Moments of a positive wave function for a sextic potential in three dimensions

(a) A particle in three dimensions has H = −∇² + V with V = r⁶/4 + 2r⁴ + 10r² (ħ²/2m = 1). E₀ is its lowest energy with angular momentum ℓ = 2. Enclose E₀ by the method of Handy and Bessis, with no trial state.
(b) As in (a), with V = r⁶ + 4r⁴ + 10r².

Bounds are rounded outwards (lower ones down, upper ones up). Gaps and percentages come from the rounded numbers as printed.

(a) Writing ψ = r²Yf(r), with Y a spherical harmonic, makes f a radial function in 7 dimensions, with ∇²f = f″ + 6f′/r and weight r⁶.

The lowest eigenfunction f is positive, so μₙ = (r²ⁿ e^(−r⁴/8 − r²), f) are moments of a positive measure; set μ₀ = 1. Moving H onto the test function gives Eμₙ = (H(r²ⁿ e^(−r⁴/8 − r²)), f), which fixes each next moment.

Eμ₀ = 14μ₀ + 21μ₁/2 gives μ₁ = (2E − 28)/21. Now μ₁ ≥ 0, that is E ≥ 14.

Eμ₁ = −14μ₀ + 22μ₁ + 25μ₂/2 gives μ₂ = (4E² − 144E + 1820)/525. By Cauchy–Schwarz, μ₀μ₂ − μ₁² ≥ 0, that is −4E² − 56E + 4655 ≥ 0. Its real zeros are near −41.8 and 27.825. It is negative for E ≥ 27.9, so E₀ < 27.9.

Eμ₂ = −36μ₁ + 30μ₂ + 29μ₃/2 gives μ₃ = (8E³ − 528E² + 15880E − 159600)/15225. By Cauchy–Schwarz, μ₁μ₃ − μ₂² ≥ 0, that is −4E⁴ + 88E³ + 8751E² − 243460E + 978775 ≥ 0. Its real zeros are near −49.4, 4.93, 23.383 and 43.0. It is negative on [14, 23.3], so E₀ > 23.3.

So 23.3 ≤ E₀ ≤ 27.9, a gap of 18% of the height above the bottom of the well. Numerically (uncertified) E₀ ≈ 25.02. On the same scale the lower bounds 14.0 and 23.3 miss it by 44% and 6.9%, and the upper by 12%.

(b) The lowest eigenfunction f is positive, so μₙ = (r²ⁿ e^(−r⁴/4 − r²), f) are moments of a positive measure; set μ₀ = 1. Moving H onto the test function gives Eμₙ = (H(r²ⁿ e^(−r⁴/4 − r²)), f), which fixes each next moment.

Eμ₀ = 14μ₀ + 15μ₁ gives μ₁ = (E − 14)/15. Now μ₁ ≥ 0, that is E ≥ 14.

Eμ₁ = −14μ₀ + 22μ₁ + 19μ₂ gives μ₂ = (E² − 36E + 518)/285. By Cauchy–Schwarz, μ₀μ₂ − μ₁² ≥ 0, that is −2E² − 4E + 2023 ≥ 0. Its real zeros are near −32.8 and 30.820. It is negative for E ≥ 30.9, so E₀ < 30.9.

Eμ₂ = −36μ₁ + 30μ₂ + 23μ₃ gives μ₃ = (E³ − 66E² + 2282E − 25116)/6555. By Cauchy–Schwarz, μ₁μ₃ − μ₂² ≥ 0, that is −2E⁴ + 68E³ + 3639E² − 113204E + 254702 ≥ 0. Its real zeros are near −42.3, 2.45, 25.276 and 48.6. It is negative on [14, 25.2], so E₀ > 25.2.

So 25.2 ≤ E₀ ≤ 30.9, a gap of 21% of the height above the bottom of the well. Numerically (uncertified) E₀ ≈ 27.49. On the same scale the lower bounds 14.0 and 25.2 miss it by 49% and 8.3%, and the upper by 12%.